The ground-state spin of Ni₁₀Mn₅ as a ring of 5 linked triangles

Sites 1, 3, 4, 6, 7, 9, 10, 12, 13, 15 are Ni²⁺ (s = 1); sites 2, 5, 8, 11, 14 are Mn²⁺ (s = 5/2). H = Σ J Sᵢ·Sⱼ over 20 bonds (model values, cm⁻¹):
J = 20 on 1–15, 3–4, 6–7, 9–10, 12–13
J = 12 on 1–2, 2–3, 4–5, 5–6, 7–8, 8–9, 10–11, 11–12, 13–14, 14–15
J = 10 on 1–3, 4–6, 7–9, 10–12, 13–15
Without diagonalizing, which total spin from 1/2 to 45/2 has the least energy E(S)? M is the total Sᶻ.

Bounds are rounded outwards (lower ones down, upper ones up). Differences and the percentage come from the printed bounds.

Lieb–Mattis fails on the loop 1–2–3–1, with its 3 antiferromagnetic bonds. A best collinear state turns 2, 4, 6, 8, 10, 12, 14 down and frustrates 1–3, 1–15, 4–6, 7–9, 10–12, 13–15, for an energy −450 + 2×70 = −310 and |M| = 1/2. Others tie with it at |M| = 5/2. A matrix-product state certifies E(1/2) ≤ −453.65. Any sector with a lower bound above that is out.

Split H − 25M into solvable pieces and their symmetry images, whose minima add up to a lower bound. S(A) sums the spins on the sites A, and a ⊗ b → c gives the sizes of two spins and of their sum. M′ is a piece's own M:
  16 S₁·S₁₅ is least at 1 ⊗ 1 → 0: 16×(−2) = −32; likewise S₃·S₄, S₆·S₇, S₉·S₁₀ and S₁₂·S₁₃
  2 S₁·S(2,15) is least at 1 ⊗ 7/2 → 5/2: 2×(−4.5) = −9 [10 images]
  5 S(1,2,3)² − 25M′ is least at spin 3/2: 5×3.75 − 25×(3/2) = −18.75; likewise S(4,5,6)², S(7,8,9)², S(10,11,12)² and S(13,14,15)²
Bonds in several pieces get their full J: 10 + 2 = 12 on 1–2; 16 + 2×2 = 20 on 1–15 (and bonds equivalent by symmetry). The pieces' fields total 25 on every site. Subtract the squares' s(s+1) terms, 318.75. The sum is −5×32 − 10×9 − 5×18.75 − 318.75 = −662.5, so at M = S, E(S) ≥ −662.5 + 25S. That reaches −453.65 at S ≈ 8.35, and excludes S ≥ 17/2.

A moment bound minimizes ⟨H⟩ requiring only ⟨O†O⟩ ≥ 0 for spin polynomials O of a given degree (at degree 3, scalars and vectors on connected sites), and that S² acts as S(S+1) in the moments used. Optimality adds two facts about a sector's lowest state: ⟨[H, Sᵢ·Sⱼ×Sₖ]⟩ = 0, and ⟨[O, [H, O]]⟩ ≥ 0 for O = Σ c Sᵢ·Sⱼ. Certified bounds on E(S) (costs are for S = 1/2), with a dash where one wasn't run:
S | multiplets | degree 1 (14 moments, <0.1 s) ≥ | degree 2 (609, 1 s) ≥ | + optimality (609, 2 s) ≥ | + degree 3 (1269, 5 s) ≥ | trial ≤
1/2 | 1,669,590 | −596.45 | −456.47 | −456.21 | −454.78 | −453.65
3/2 | 3,136,086 | −593.13 | −454.54 | −454.29 | −452.58 | −450.36
5/2 | 4,235,274 | −587.54 | −451.16 | – | – | –
7/2 | 4,870,870 | −579.59 | −446.01 | – | – | –
9/2 | 5,026,895 | −569.16 | −438.76 | – | – | –
11/2 | 4,761,510 | −556.10 | −429.06 | – | – | –
13/2 | 4,185,727 | −540.23 | −416.42 | – | – | –
15/2 | 3,434,168 | −521.35 | −400.52 | – | – | –
The spins not listed are already excluded.

Degree 1 removes none; degree 2 removes S = 5/2 to 15/2; optimality removes none; degree 3 removes S = 3/2. E(1/2) is enclosed to 1.13 cm⁻¹ (0.25% of 453.65). So the ground state has S = 1/2. The lowest level of another spin lies between −452.58 + 453.65 = 1.07 and −450.36 + 454.78 = 4.42 cm⁻¹ higher.

Uncertified, symmetrized ⟨Sᵢ·Sⱼ⟩ at S = 1/2 in the last relaxation (trial state in brackets), for one bond of each symmetry class: −3.04 (−3.03) on 1–2, 0.75 (0.75) on 1–3, −1.28 (−1.28) on 1–15.